F₄H³⁶⁺ as a square pyramid: a two-sided bound from Temple's inequality, with the next level bounded by Sturmians

An electron moves around these fixed nuclei, with positions (x, y, z) in bohr:
  1: charge 1 at (0, 0, 0.224)
  2: charge 9 at (0.226, 0, 0)
  3: charge 9 at (0, 0.226, 0)
  4: charge 9 at (−0.226, 0, 0)
  5: charge 9 at (0, −0.226, 0)
E is the ground-state energy. In atomic units, without the constant repulsion between the nuclei, H = −∇²/2 + V, where V is the sum over the nuclei of −(charge)/(distance from the nucleus). Write Δ for ∇².
A variational calculation with many Gaussians gives E ≈ −136.88 (computed). It guides the search, but the proof does not rely on it. The task is to bound E from both sides, without a basis set. Proved bounds are rounded outwards at each step, and the window comes from the printed bounds.

Let E₁ be the next level among states that are even in x and y, as the lowest one is. On these states (H − E)(H − E₁) ≥ 0, as no level lies between. For a trial state with mean ⟨H⟩ < E₁ and variance σ² = ⟨H²⟩ − ⟨H⟩², that gives
  ⟨H⟩ − σ²/(E₁ − ⟨H⟩) ≤ E ≤ ⟨H⟩ (Temple's inequality).
E₁ may be replaced by a proved lower bound that is still above ⟨H⟩, but not by a variational estimate, which is too high. So first bound E₁ from below.

Let T = (k² − ∇²)/2. By the Birman–Schwinger principle, H has as many levels below −k²/2 as −kT⁻¹V has eigenvalues above k. For one nucleus of charge Z, that operator's eigenvalues are Z/n, and its eigenfunctions are the Sturmians of shell n, which are hydrogen-like orbitals that all have the exponent k. Keep the shells n ≤ N on each nucleus, and raise its other eigenvalues to Z/(N + 1). In the inner product ⟨f|T|g⟩, that gives
  −kT⁻¹V ≤ C + F,
where the number C is the sum of Z/(N + 1) over the nuclei, and F is the sum of Z(1/n − 1/(N + 1)) times the projection on each shell that is kept. F has finite rank, so its eigenvalues are those of a small matrix of the Sturmians' overlaps. These are polynomials times exponentials, such as (1 + kR) exp(−kR) for two 1s Sturmians a distance R apart. If C plus F's second largest eigenvalue on these states is at most k, then E₁ ≥ −k²/2. Each step tries one more shell on each group of nuclei, up to N = 3, and keeps the best if it gains enough. Here are the smallest such k, rounded up, as shells are added, where N is listed for the groups of nuclei {1} and {2, 3, 4, 5}:
  N | size of the matrix | C | k | F's two largest eigenvalues | −k²/2, rounded down
  1, 1 | 3 | 18.500 | 23 | 4.550, 4.453 | −264.5
  2, 1 | 5 | 18.333 | 22.8 | 4.554, 4.451 | −260.0
  1, 2 | 9 | 12.500 | 18.4 | 6.322, 5.825 | −169.3 (kept)
  2, 2 | 11 | 12.333 | 18.2 | 6.351, 5.816 | −165.7
  1, 3 | 21 | 9.500 | 16.1 | 8.190, 6.579 | −129.7 (kept)
  2, 3 | 23 | 9.333 | 16 | 8.266, 6.575 | −128.0 (kept)
  3, 3 | 27 | 9.250 | 15.9 | 8.359, 6.575 | −126.5 (kept)
At k = 15.9, the condition was verified in interval arithmetic, which proves E₁ ≥ −126.5.

Terms that are alike share a coefficient, and are written as sums:
  Σ is over all the nuclei
  Σ_B is over nuclei 2, 3, 4 and 5
  Σ_K is over the pairs (1, 2), (1, 3), (1, 4) and (1, 5), 0.32 apart
  Σ_L is over the pairs (2, 3), (2, 5), (3, 4) and (4, 5), 0.32 apart
  Σ_M is over the pairs (2, 4) and (3, 5), 0.45 apart
  Σ_T is over the triples (1, 2, 3), (1, 2, 5), (1, 3, 4) and (1, 4, 5)
  Σ_U is over the triples (1, 2, 4) and (1, 3, 5)
Inside a sum, a, b and d are the electron's distances from the first, second and third nucleus. So |∇a| = 1 and Δa = 2/a, and c = ∇a·∇b is the cosine of the angle between the directions to the two nuclei. Also r² = x² + y² + z².

Now take ψ = P, with P a combination of Slater-like functions, so that Hψ = VP − ΔP/2. The variance is the mean square of Hψ/ψ − ⟨H⟩, the deviation of the local energy. The tables of regions show where that is large, but do not steer the search. Each round scans a fixed list of functions, with exponents and constants sized from the variational calculation, skipping any that are nearly combinations of those in use. Of the candidates that do not raise ⟨H⟩ too far, it keeps the one that gives the least σ². The others shown are sampled afterwards, favouring a low σ² or ⟨H⟩ but leaving out near-ties with the one kept. These rounds are only computed, and the last state is then treated rigorously.

Using the computed E, draw an exponent at random near 0.9√(−2E), and round it. Start with equal orbitals on all the nuclei, P = Σ(exp(−15a)).
Then ⟨H⟩ ≈ −110.3 and σ² ≈ 13000. As ⟨H⟩ is above −126.5, this gives no lower bound yet.

Round 1. The variance comes from these regions:
  region | probability | share of σ² | mean deviation there
  within 0.1 of nucleus 1 | 10% | 58% | 150
  within 0.1 of nucleus 2, 3, 4 or 5 | 39% | 30% | 25
  elsewhere | 51% | 12% | −48
Some of the candidates have these Laplacians:
  f = Σ_M(exp(−12a − 3b) + exp(−3a − 12b)), Δf = Σ_M((−24/a − 6/b + 153 + 72c) exp(−12a − 3b) + (−6/a − 24/b + 153 + 72c) exp(−3a − 12b)).
  f = Σ_L(ab exp(−7.5a − 7.5b)), Δf = Σ_L((2a/b + 2b/a − 15a(2 + c) − 15b(2 + c) + 2c + 112.5ab(1 + c)) exp(−7.5a − 7.5b)).
  f = Σ_L(exp(−7.5a − 7.5b)), Δf = Σ_L((−15/a − 15/b + 112.5(1 + c)) exp(−7.5a − 7.5b)).
  f = Σ_M(exp(−7.5a − 7.5b)), Δf = Σ_M((−15/a − 15/b + 112.5(1 + c)) exp(−7.5a − 7.5b)).
With the coefficients that minimize σ² for each of the 90 candidates, the results include:
  function | its coefficient | ⟨H⟩ | σ²
  Σ_M(exp(−12a − 3b) + exp(−3a − 12b)) | −37 | −135.60 | 433
  Σ_L(ab exp(−7.5a − 7.5b)) | 130 | −128.28 | 1400
  Σ_L(exp(−7.5a − 7.5b)) | 30 | −136.16 | 194
  Σ_M(exp(−7.5a − 7.5b)) | 63 | −133.32 | 386
Keep Σ_L(exp(−7.5a − 7.5b)). Rounded, P = Σ(exp(−15a)) + 30 Σ_L(exp(−7.5a − 7.5b)).
Then ⟨H⟩ ≈ −136.2 and σ² ≈ 190. Temple's correction is about 190/9.7 ≈ 20.

Round 2. The variance comes from these regions:
  region | probability | share of σ² | mean deviation there
  within 0.1 of nucleus 1 | 1% | 20% | 11
  within 0.1 of nucleus 2, 3, 4 or 5 | 26% | 30% | −2
  in between | 72% | 50% | 1
  over 0.3 from every nucleus | 1% | under 0.5% | −6
Some of the candidates have these Laplacians:
  f = Σ_L(b exp(−15a) + a exp(−15b)), Δf = Σ_L((2/b − 30b/a + 225b − 30c) exp(−15a) + (2/a − 30a/b + 225a − 30c) exp(−15b)).
  f = Σ_B(exp(−15a)/(0.2 + a)), Δf = Σ_B((−30/(a(0.2 + a)) + 225/(0.2 + a) − 2/(a(0.2 + a)²) + 30/(0.2 + a)² + 2/(0.2 + a)³) exp(−15a)).
  f = Σ_B(a exp(−40a)), Δf = Σ_B((2/a − 160 + 1600a) exp(−40a)).
  f = Σ_M(ab exp(−10a − 10b)), Δf = Σ_M((2a/b + 2b/a − 20a(2 + c) − 20b(2 + c) + 2c + 200ab(1 + c)) exp(−10a − 10b)).
  f = Σ_L(b² exp(−15a) + a² exp(−15b)), Δf = Σ_L((6 − 30b²/a + 225b² − 60bc) exp(−15a) + (6 − 30a²/b + 225a² − 60ac) exp(−15b)).
With the coefficients that minimize σ² for each of the 89 candidates, the results include:
  function | its coefficient | ⟨H⟩ | σ²
  Σ_L(b exp(−15a) + a exp(−15b)) | 27 | −136.30 | 90.8
  Σ_B(exp(−15a)/(0.2 + a)) | 0.49 | −136.16 | 144
  Σ_B(a exp(−40a)) | no gain (meaning under about 1%)
  Σ_M(exp(−12a − 3b) + exp(−3a − 12b)) | 89 | −136.42 | 88.1
  Σ_M(ab exp(−10a − 10b)) | 290 | −136.24 | 190
  Σ_L(b² exp(−15a) + a² exp(−15b)) | 55 | −136.28 | 84.1
Keep Σ_L(b² exp(−15a) + a² exp(−15b)). Rounded, P = Σ(exp(−15a)) + 170 Σ_L(exp(−7.5a − 7.5b)) + 60 Σ_L(b² exp(−15a) + a² exp(−15b)).
Then ⟨H⟩ ≈ −136.3 and σ² ≈ 85. Temple's correction is about 85/9.8 ≈ 8.7.

Round 3. The variance comes from these regions:
  region | probability | share of σ² | mean deviation there
  within 0.1 of nucleus 1 | 1% | 4% | −21
  within 0.1 of nucleus 2, 3, 4 or 5 | 28% | 12% | 1
  in between | 70% | 83% | within ±0.5
  over 0.3 from every nucleus | 1% | 1% | 2
Some of the candidates have these Laplacians:
  f = Σ_K(exp(−15a)/(0.2 + b)), Δf = Σ_K((−30/(a(0.2 + b)) + 225/(0.2 + b) − 2/(b(0.2 + b)²) + 30c/(0.2 + b)² + 2/(0.2 + b)³) exp(−15a)).
  f = Σ_K(exp(−7.5a − 15b)), Δf = Σ_K((−15/a − 30/b + 281.25 + 225c) exp(−7.5a − 15b)).
  f = exp(−20√(0.1 + r²)), Δf = (400r²/(0.1 + r²) + 20r²/((0.1 + r²)√(0.1 + r²)) − 60/√(0.1 + r²)) exp(−20√(0.1 + r²)).
With the coefficients that minimize σ² for each of the 88 candidates, the results include:
  function | its coefficient | ⟨H⟩ | σ²
  Σ_K(exp(−15a)/(0.2 + b)) | −0.24 | −136.27 | 83.0
  Σ_M(exp(−7.5a − 7.5b)) | 170 | −136.74 | 28.7
  Σ_K(exp(−7.5a − 15b)) | 35 | −136.33 | 82.2
  exp(−20√(0.1 + r²)) | 3100 | −136.68 | 41.8
Keep Σ_M(exp(−7.5a − 7.5b)). Rounded, P = Σ(exp(−15a)) + 90 Σ_L(exp(−7.5a − 7.5b)) + 50 Σ_L(b² exp(−15a) + a² exp(−15b)) + 170 Σ_M(exp(−7.5a − 7.5b)).
Then ⟨H⟩ ≈ −136.7 and σ² ≈ 29. Temple's correction is about 29/10 ≈ 2.9.

Round 4. The variance comes from these regions:
  region | probability | share of σ² | mean deviation there
  within 0.1 of nucleus 1 | 1% | 3% | −8
  within 0.1 of nucleus 2, 3, 4 or 5 | 25% | 32% | −3
  in between | 73% | 64% | 1
  over 0.3 from every nucleus | 1% | 1% | 3
Some of the candidates have these Laplacians:
  f = exp(−20√(0.03 + r²)), Δf = (400r²/(0.03 + r²) + 20r²/((0.03 + r²)√(0.03 + r²)) − 60/√(0.03 + r²)) exp(−20√(0.03 + r²)).
  f = Σ_B(a² exp(−20a)), Δf = Σ_B((6 − 120a + 400a²) exp(−20a)).
  f = Σ_K((b² − a²) exp(−40b)), Δf = Σ_K((80a²/b − 240b − 1600a² + 160ac + 1600b²) exp(−40b)).
  f = Σ_M(exp(−15a − 7.5b) + exp(−7.5a − 15b)), Δf = Σ_M((−30/a − 15/b + 281.25 + 225c) exp(−15a − 7.5b) + (−15/a − 30/b + 281.25 + 225c) exp(−7.5a − 15b)).
  f = Σ_K(exp(−3a − 12b)), Δf = Σ_K((−6/a − 24/b + 153 + 72c) exp(−3a − 12b)).
With the coefficients that minimize σ² for each of the 87 candidates, the results include:
  function | its coefficient | ⟨H⟩ | σ²
  exp(−20√(0.03 + r²)) | −160 | −136.78 | 23.1
  Σ_B(a² exp(−20a)) | no gain
  Σ_K((b² − a²) exp(−40b)) | 8.6 | −136.76 | 22.0
  Σ_M(exp(−15a − 7.5b) + exp(−7.5a − 15b)) | −17 | −136.74 | 28.1
  Σ_K(exp(−3a − 12b)) | 88 | −136.78 | 19.6
Keep Σ_K(exp(−3a − 12b)). Rounded, P = Σ(exp(−15a)) + 400 Σ_L(exp(−7.5a − 7.5b)) + 200 Σ_L(b² exp(−15a) + a² exp(−15b)) + 900 Σ_M(exp(−7.5a − 7.5b)) + 90 Σ_K(exp(−3a − 12b)).
Then ⟨H⟩ ≈ −136.8 and σ² ≈ 20. Temple's correction is about 20/10 ≈ 2.0.

Round 5. The variance comes from these regions:
  region | probability | share of σ² | mean deviation there
  within 0.1 of nucleus 1 | 1% | 2% | −6
  within 0.1 of nucleus 2, 3, 4 or 5 | 26% | 43% | −1
  in between | 72% | 54% | 0.5
  over 0.3 from every nucleus | 1% | 1% | 0.7
Some of the candidates have these Laplacians:
  f = Σ_L(exp(−7.5a − 7.5b)/(a + b)), Δf = Σ_L((−15/(a(a + b)) − 15/(b(a + b)) + 112.5(1 + c)/(a + b) − 2/(a(a + b)²) − 2/(b(a + b)²) + 30(1 + c)/(a + b)² + 4(1 + c)/(a + b)³) exp(−7.5a − 7.5b)).
  f = Σ_K(exp(−15b)/(0.2 + a)), Δf = Σ_K((−30/(b(0.2 + a)) + 225/(0.2 + a) − 2/(a(0.2 + a)²) + 30c/(0.2 + a)² + 2/(0.2 + a)³) exp(−15b)).
  f = Σ_K(exp(−15a)/(0.5 + b)), Δf = Σ_K((−30/(a(0.5 + b)) + 225/(0.5 + b) − 2/(b(0.5 + b)²) + 30c/(0.5 + b)² + 2/(0.5 + b)³) exp(−15a)).
  f = Σ_L(exp(−10a − 10b)), Δf = Σ_L((−20/a − 20/b + 200 + 200c) exp(−10a − 10b)).
With the coefficients that minimize σ² for each of the 86 candidates, the results include:
  function | its coefficient | ⟨H⟩ | σ²
  Σ_L(exp(−7.5a − 7.5b)/(a + b)) | −22 | −136.830 | 8.04
  Σ_L(ab exp(−7.5a − 7.5b)) | 700 | −136.803 | 14.5
  Σ_K(exp(−15b)/(0.2 + a)) | −11 | −136.796 | 12.2
  Σ_K(exp(−15a)/(0.5 + b)) | −0.22 | −136.791 | 16.0
  Σ_T(abd exp(−5a − 5b − 5d)) | 540 | −136.791 | 17.5
  Σ_L(exp(−10a − 10b)) | −170 | −136.827 | 8.55
Keep Σ_L(exp(−7.5a − 7.5b)/(a + b)). Rounded, P = Σ(exp(−15a)) + 230 Σ_L(exp(−7.5a − 7.5b)) + 70 Σ_L(b² exp(−15a) + a² exp(−15b)) + 300 Σ_M(exp(−7.5a − 7.5b)) + 51 Σ_K(exp(−3a − 12b)) − 22 Σ_L(exp(−7.5a − 7.5b)/(a + b)).
Then ⟨H⟩ ≈ −136.83 and σ² ≈ 8.3. Temple's correction is about 8.3/10 ≈ 0.83.

Round 6. The variance comes from these regions:
  region | probability | share of σ² | mean deviation there
  within 0.1 of nucleus 1 | 1% | 2% | −1.9
  within 0.1 of nucleus 2, 3, 4 or 5 | 25% | 50% | −1.9
  in between | 73% | 46% | 0.7
  over 0.3 from every nucleus | 1% | 2% | 1.5
Some of the candidates have these Laplacians:
  f = Σ_K((a − b)² exp(−7.5a − 7.5b)), Δf = Σ_K((4(a − b)/a − 15(a − b)²/a − 4(a − b)/b − 15(a − b)²/b + 4(1 − c) + 112.5(1 + c)(a − b)²) exp(−7.5a − 7.5b)).
  f = Σ_L((a − b)² exp(−7.5a − 7.5b)), Δf = Σ_L((4(a − b)/a − 15(a − b)²/a − 4(a − b)/b − 15(a − b)²/b + 4(1 − c) + 112.5(1 + c)(a − b)²) exp(−7.5a − 7.5b)).
  f = Σ_K(a exp(−15b)), Δf = Σ_K((2/a − 30a/b + 225a − 30c) exp(−15b)).
With the coefficients that minimize σ² for each of the 84 candidates, the results include:
  function | its coefficient | ⟨H⟩ | σ²
  Σ_U(exp(−5a − 5b − 5d)) | no gain
  Σ_K((a − b)² exp(−7.5a − 7.5b)) | −21 | −136.832 | 7.87
  Σ_L((a − b)² exp(−7.5a − 7.5b)) | 530 | −136.857 | 3.38
  Σ_K(a exp(−15b)) | 100 | −136.862 | 3.09
Keep Σ_K(a exp(−15b)). Rounded, P = Σ(exp(−15a)) + 460 Σ_L(exp(−7.5a − 7.5b)) − 20 Σ_L(b² exp(−15a) + a² exp(−15b)) + 480 Σ_M(exp(−7.5a − 7.5b)) + 104 Σ_K(exp(−3a − 12b)) − 60 Σ_L(exp(−7.5a − 7.5b)/(a + b)) + 100 Σ_K(a exp(−15b)).
Then ⟨H⟩ ≈ −136.86 and σ² ≈ 3.1. Temple's correction is about 3.1/10 ≈ 0.31.
One more round still finds a gain, but only six rounds were planned, so stop here.

For the last state kept, integration with interval arithmetic on boxes, with separate bounds at the nuclei and far away, gives −136.881 ≤ ⟨H⟩ ≤ −136.842 and σ² ≤ 3.19. Temple's correction is at most 3.19/10.3 ≤ 0.310, which proves −137.191 ≤ E ≤ −136.842, a window of 0.35.